The three lowest ³D° levels of O⁶⁺, with the nucleus screened at κ = 0.06

Two electrons move in continuous space around a fixed nucleus of charge 8. In atomic units,
H = p₁²/2 + p₂²/2 − 8exp(−0.06r₁)/r₁ − 8exp(−0.06r₂)/r₂ + 1/r₁₂.
The ³D° sector has L = 2, odd parity and antisymmetry in the positions of 1 and 2. It has no s orbitals, so its continuum starts at E∞, the screened 2p energy of O⁷⁺. Enclose its lowest levels E₁ ≤ E₂ ≤ E₃, relative to the binding energies Bₖ = E∞ − Eₖ, taking the bound on E₄ from a homotopy.

Bounds and the final ranges are rounded outwards (lower ends down, upper ends up), but Ritz values along the path to the nearest. Gaps, shortfalls and margins come from the printed numbers, unless stated otherwise.

The start. Dropping 1/r₁₂ leaves H(0), two electrons in −8exp(−0.06r)/r. Counting nodes in interval arithmetic gives −7.528869603 ≤ E∞ ≤ −7.528869602. Every other orbital with l ≥ 1 lies above −3.1, and twice that exceeds E∞, so below E∞ one electron stays in 2p. Screening raises a level by between 0 and 0.48:
orbital | Coulomb | screened ≥ | Coulomb + 0.48
3d | −3.55556 | −3.09398 | −3.07556
4d | −2.00000 | −1.55582 | −1.52000
5d | −1.28000 | −0.85699 | −0.80000
6d | −0.88889 | −0.49019 | −0.40889
7d | −0.65306 | −0.28113 | −0.17306
8d | −0.50000 | −0.15670 | −0.02000
9d | −0.39506 | −0.08177 | 0.08494
Adding E∞, the lowest ³D° levels of H(0) are at least −10.6229 (2p3d), −9.0847 (2p4d), −8.3859 (2p5d), −8.0191 (2p6d), −7.8100 (2p7d), −7.6856 (2p8d) and −7.6107 (2p9d).

The homotopy. H(t) = H(0) + t/r₁₂ increases with t, so a lower bound on a level holds for all later t. Each step picks a t at which level j is still under the known bound ρ on level j + 1, and bounds level j by Temple's inequality, Eⱼ ≥ ⟨H⟩ − σ²/(ρ − ⟨H⟩), for a function of 147 terms with variance σ². It starts from H(0)'s level 6, and rounds each bound down:
t | known | ⟨H(t)⟩ | σ² | new
0.89 | E₆ ≥ −7.6856 | −7.68744 | 2.20e-6 | E₅ ≥ −7.6887
1 | E₅ ≥ −7.6887 | −7.82618 | 4.16e-6 | E₄ ≥ −7.8263
So the index falls from 6 to 4, and that level's Ritz value at t = 1 is −7.8262.

The lowest Ritz values along the path, in the homotopy's space of 147 terms:
t | E₁ | E₂ | E₃ | E₄ | E₅
0 | −10.6228 | −9.0847 | −8.3858 | −8.0190 | −7.8100
0.25 | −10.4171 | −8.9684 | −8.3117 | −7.9683 | −7.7738
0.5 | −10.2171 | −8.8553 | −8.2397 | −7.9193 | −7.7390
0.75 | −10.0227 | −8.7455 | −8.1700 | −7.8719 | −7.7056
1 | −9.8341 | −8.6389 | −8.1025 | −7.8262 | −7.6735

Temple and Lehmann. Take the bound on E₄ as ρ = −7.8263. No level lies between E₃ and ρ, so (H − E₃)(H + 7.8263) ≥ 0. Any ψ with ⟨H⟩ < −7.8263 and variance σ² then gives E₃ ≥ ⟨H⟩ − σ²/(−7.8263 − ⟨H⟩). Temple's bound uses the third Rayleigh–Ritz function, and Lehmann's the function that maximizes the right-hand side, among
ψ = [Aw₂P(Ω) + Aw₁P(Ω − 2)] exp(−4r₁ − 1.1r₂) + Aw₂P(Ω − 2) exp(−6r₁ − 6r₂) − (1 ↔ 2),
where wⱼ = xⱼ + iyⱼ, A = w₁z₂ − z₁w₂, and each P(n) is any polynomial of degree n in r₁, r₂, r₁₂ (absent for n < 0). The table gives the Ritz upper bound, that function's variance, the two lower bounds, and the gap from Lehmann to Ritz.
Ω | terms | Ritz | σ² | Temple | Lehmann | gap/B₃ | seconds
1 | 4 | −3.21 | 6.69 | – | – | – | 0.02
2 | 12 | −8.034 | 0.0710 | −8.38 | −8.130 | 0.17 | 0.08
3 | 28 | −8.088 | 0.0699 | −8.36 | −8.106 | 0.031 | 0.1
4 | 55 | −8.1011 | 0.0149 | −8.156 | −8.1031 | 0.0035 | 0.3
5 | 96 | −8.10238 | 0.00148 | −8.1078 | −8.10280 | 7.3e-4 | 0.6
6 | 154 | −8.102464 | 1.29e-4 | −8.10294 | −8.102563 | 1.7e-4 | 1
Up to Ω = 1 the Ritz value exceeds −7.8263, so no lower bound is given. Interval arithmetic certifies −8.102563 ≤ E₃ ≤ −8.102464, and the upper bound gives the scale B₃ ≈ 0.5736.

A certificate of 10 terms:
ψ = (1 − 1.426r₂ − 0.008983r₁₂ + 0.5867r₂² + 0.00608r₂r₁₂ − 0.07044r₂³ − 0.0009223r₂²r₁₂) Aw₂ exp(−4r₁ − 1.1r₂) + (−2.085r₂ − 1.077r₁ + 1.294r₁₂) Aw₂ exp(−6r₁ − 6r₂) − (1 ↔ 2)
has ⟨H⟩ ≈ −7.91051 and σ² ≈ 0.01649. Subtracting 0.01649/0.08421 gives E₃ ≥ −8.1064, which is 0.0069 B₃ short of the upper bound. Refitting without each term in turn, with unrounded coefficients, multiplies the shortfall by 2.2, 2.8, 1.0, 3.9, 1.1, 5.6, 1.1, 1.3, 1.1, 1.2.

Uncertified moments of three trial functions for E₃, where a cusp is the mean logarithmic slope of ψ/A at contact:
function | Ritz, Ω = 2 | Lehmann, Ω = 2 | Ritz, Ω = 6
⟨r₁⟩ = ⟨r₂⟩ | 3.572 | 3.589 | 2.821
⟨r₁₂⟩ | 6.551 | 6.585 | 5.064
⟨1/r₁₂⟩ | 0.1828 | 0.1700 | 0.2655
cusp in r₁ (Kato's value: −4) | −4.010 | −4.000 | −4.000

Level 2. The lower bound on E₃, rounded down, now serves as ρ = −8.103, with
ψ = [Aw₂P(Ω) + Aw₁P(Ω − 2)] exp(−4r₁ − 2.3r₂) + Aw₂P(Ω − 2) exp(−6r₁ − 6r₂) − (1 ↔ 2).
Ω | terms | Ritz | σ² | Temple | Lehmann | gap/B₂ | seconds
1 | 4 | −8.34 | 0.6778 | −11.2 | −9.9 | 1.4 | 0.03
2 | 12 | −8.611 | 0.135 | −8.88 | −8.681 | 0.063 | 0.09
3 | 28 | −8.6369 | 0.0175 | −8.670 | −8.6405 | 0.0032 | 0.2
4 | 55 | −8.63882 | 0.00136 | −8.6414 | −8.63903 | 1.9e-4 | 0.3
5 | 96 | −8.638921 | 6.98e-5 | −8.63906 | −8.638933 | 1.1e-5 | 0.7
6 | 154 | −8.63892553 | 2.88e-6 | −8.6389310 | −8.63892616 | 5.7e-7 | 2
At Ω = 2, by the unrounded values, Lehmann gives up about 0.015 in ⟨H⟩ to cut σ² from 0.135 to 0.0416. So −8.63892616 ≤ E₂ ≤ −8.63892553, and the upper bound gives the scale B₂ ≈ 1.110.

A certificate of 9 terms:
ψ = (1 − 0.477r₂ + 0.175r₁₂ + 0.148r₂² − 0.0611r₁₂² − 0.134r₂³ − 0.0549r₂²r₁₂ − 0.000602r₁r₂r₁₂ + 0.0341r₂r₁₂²) Aw₂ exp(−4r₁ − 2.3r₂) − (1 ↔ 2)
has ⟨H⟩ ≈ −8.63100 and σ² ≈ 0.00811. Subtracting 0.00811/0.528 gives E₂ ≥ −8.6464, which is 0.0067 B₂ short of the upper bound. Refitted without each term in turn, the shortfall grows by factors of 46, 4.4, 3.7, 1.4, 1.8, 4.9, 1.5, 1.0, 1.5.

Where the slack in E₂ is. By quadrature, each range of the larger distance holds these shares of the Ritz function's probability and variance:
max(r₁, r₂) | probability at Ω = 5 | σ² at Ω = 2 | σ² at Ω = 5
below 0.2 | < 0.1% | 2.9% | 24.7%
0.2 to 0.9 | 5.3% | 62.9% | 39.9%
0.9 to 3 | 41.3% | 25.7% | 20.1%
3 to 8 | 53.4% | 8.5% | 14.7%
above 8 | < 0.1% | < 0.1% | 0.6%

Level 1. The lower bound on E₂, rounded down, now serves as ρ = −8.64, with
ψ = [Aw₂P(Ω) + Aw₁P(Ω − 2)] exp(−4r₁ − 3r₂) + Aw₂P(Ω − 2) exp(−6r₁ − 6r₂) − (1 ↔ 2).
Ω | terms | Ritz | σ² | Temple | Lehmann | gap/B₁ | seconds
0 | 1 | −9.63 | 0.697 | −10.34 | −10.34 | 0.31 | 0.03
1 | 4 | −9.8183 | 0.0904 | −9.896 | −9.854 | 0.015 | 0.04
2 | 12 | −9.8335 | 0.00649 | −9.8390 | −9.8348 | 5.6e-4 | 0.1
3 | 28 | −9.834091 | 3.70e-4 | −9.83441 | −9.834180 | 3.9e-5 | 0.2
4 | 55 | −9.83410789 | 1.93e-5 | −9.834125 | −9.8341177 | 4.3e-6 | 0.5
5 | 96 | −9.83410830 | 2.09e-6 | −9.8341101 | −9.8341096 | 5.6e-7 | 1
So −9.8341096 ≤ E₁ ≤ −9.83410830, and the upper bound gives the scale B₁ ≈ 2.305.

A certificate of 8 terms:
ψ = (1 + 0.42r₂ + 0.19r₁₂ + 0.21r₂² − 0.089r₁r₂ + 0.089r₁r₁₂ − 0.029r₁₂² + 0.063r₂³) Aw₂ exp(−4r₁ − 3r₂) − (1 ↔ 2)
has ⟨H⟩ ≈ −9.833497 and σ² ≈ 0.00157. Subtracting 0.00157/1.193497 gives E₁ ≥ −9.83482, which is 3.1e-4 B₁ short of the upper bound. Refitted without each term in turn, the shortfall grows by factors of 130, 6.4, 11, 1.9, 3.4, 3.8, 2.5, 1.5.

What mattered for E₁. With the space at Ω = 4 restricted in one way at a time, the unrounded bounds lie this far from the unrounded Ritz value at Ω = 5, in units of B₁:
restriction | terms | Ritz above | Lehmann below
full space | 55 | 1.8e-7 | 4.1e-6
without exp(−6r₁ − 6r₂) | 45 | 4.9e-7 | 6.7e-6
no r₁₂ in P | 27 | 0.0016 | 0.011
even powers of r₁₂ in P | 36 | 1.1e-4 | 0.0031
P linear in r₁₂ | 43 | 1.7e-5 | 3.8e-4
P quadratic in r₁₂ | 51 | 5.6e-7 | 1.9e-5
only the factor Aw₂ | 45 | 3.3e-7 | 5.2e-6

What the starting level buys:
start at t = 0 | steps in t | E₄ ≥ | margin over E₃'s upper bound, in B₃
E₄ ≥ −8.0191 | none | −8.0191 | 0.15
E₅ ≥ −7.81 | 1 | −7.8265 | 0.48
E₆ ≥ −7.6856 | 0.89, 1 | −7.8263 | 0.48
E₇ ≥ −7.6107 | 0.73, 1, 1 | −7.8263 | 0.48

What follows. One unit of energy is about 27.211 eV, and the approximate values come from the lower ends. The last 2 columns show how far each lower bound falls short of the best upper one, divided by that level's scale.
k | Bₖ | ≈ Bₖ in eV | H(0) | Lehmann
1 | 2.30523869 to 2.30524000 | 62.7 | 0.34 | 5.6e-7
2 | 1.11005592 to 1.11005656 | 30.2 | 0.40 | 5.7e-7
3 | 0.573594 to 0.573694 | 15.6 | 0.49 | 1.7e-4
The fourth ³D° level is bound by at most 0.30.